The hyperfine ground state of a vacancy with 15 nuclei

A spin 1/2, S₁, has H = Σ A S₁·I (model values, MHz) with 3 × ¹¹B (I = 3/2, A = 60), 3 × ¹⁴N (I = 1, A = 50), 6 × ¹⁴N (I = 1, A = 2) and 3 × ¹⁴N (I = 1, A = −1). Bound the lowest energy E₀.

Bounds are rounded outwards (lower ones down, upper ones up), term by term in the sums for δ. Errors come from the printed bounds.

E₀ is at least the sum of the minima of H's parts, and for spins a ≤ b a dot product lies between −a(b+1) and ab. Nucleus by nucleus, E₀ ≥ −3×60×(1/2)×(3/2 + 1) − 3×50×(1/2)×(1 + 1) − 6×2×(1/2)×(1 + 1) − 3×1×(1/2)×1 = −388.5.

Call the groups' total spins S₂ to S₅. A star of bonds has no sign problem, so by Perron–Frobenius the ground state has each at its largest size, K = 3×3/2 = 9/2 for S₂, 3×1 = 3 for S₃, 6×1 = 6 for S₄ and 3×1 = 3 for S₅. Lieb–Mattis gives its total spin, S = |9/2 + 3 + 6 − 3 − 1/2| = 10. The collinear state gives E₀ ≤ −(1/2)×(60×9/2 + 50×3 + 2×6 + 1×3) = −217.5, and group by group E₀ ≥ −60×(1/2)×(9/2 + 1) − 50×(1/2)×(3 + 1) − 2×(1/2)×(6 + 1) − 1×(1/2)×3 = −273.5.

Slice the couplings into nested layers, each with one coupling to a sum of spins S(…):
  10 S₁·S₂ ≥ −10×(1/2)×(9/2 + 1) = −27.5
  48 S₁·S(2,3) ≥ −48×(1/2)×(15/2 + 1) = −204
  2 S₁·S(2,3,4) ≥ −2×(1/2)×(27/2 + 1) = −14.5
  −S₁·S₅ ≥ −1×(1/2)×3 = −1.5
So E₀ ≥ −247.5.

The negative couplings give at least −1.5, and the positive ones can be treated better. For spin 1/2 and A > 0 the ground state has every group up and the central spin down, mixed with single flip-flops. Its energy is −ΣAK/2 − δ, where the secular equation reads δ = Σ A²K/(2ΣAK + 2δ − A). Here 2ΣAK = 864 and A²K = 60²×9/2 = 16200, 50²×3 = 7500, 2²×6 = 24. The right side falls with δ, so upper and lower bounds alternate, starting from half the largest A:
  δ ≤ 30 gives δ ≥ 16200/864 + 7500/874 + 24/922 ≥ 18.75 + 8.58 + 0.02 = 27.35
  δ ≥ 27.35 gives δ ≤ 16200/858.7 + 7500/868.7 + 24/916.7 ≤ 18.87 + 8.64 + 0.03 = 27.54
So E₀ ≥ −1.5 − (864/4 + 27.54) = −245.04.

From above, couple spins of sizes a and b to c (a ⊗ b → c), step by step. In a coupled state Sᵢ acts as gᵢS(X) (projection theorem), with g = 1 at first. Joining X to Y adds the energy G times the product S(X)·S(Y), where G = Σ A gᵢgⱼ over the bonds between them:
  Align S(2,3) to 15/2: g = 2/5 for spin 3 and 3/5 for spin 9/2.
  S₁ with S(2,3), 1/2 ⊗ 15/2 → 7: product (56 − 0.75 − 63.75)/2 = −4.25, G = 60×(3/5) + 50×(2/5) = 56, energy −238; g scales by (0.75 − 4.25)/56 = −1/16 and 17/16.
  S(1,2,3) with S₄, 7 ⊗ 6 → 13: product (182 − 56 − 42)/2 = 42, G = 2×(−1/16) = −0.125, energy −5.25; g scales by (56 + 42)/182 = 7/13 and 6/13.
  S(1,2,3,4) with S₅, 13 ⊗ 3 → 10: product (110 − 182 − 12)/2 = −42, G = −1×(−7/208) = 7/208, energy −147/104.
So E₀ ≤ −238 − 5.25 − 147/104 < −244.66, with S = 10.

Diagonalizing 202 states certifies −244.951 ≤ E₀ ≤ −244.950 MHz. Measured from the upper end, and relative to the 27.45 that it gains below the collinear state, the errors are 523% for nuclei, 104% for groups, 9.3% for layers, 0.33% for δ and 1.1% for the coupled state. At total Sᶻ = 10, ⟨Sᶻ⟩ ≈ −0.428 for S₁, 4.335 for S₂, 2.899 for S₃, 5.913 for S₄ and −2.719 for S₅.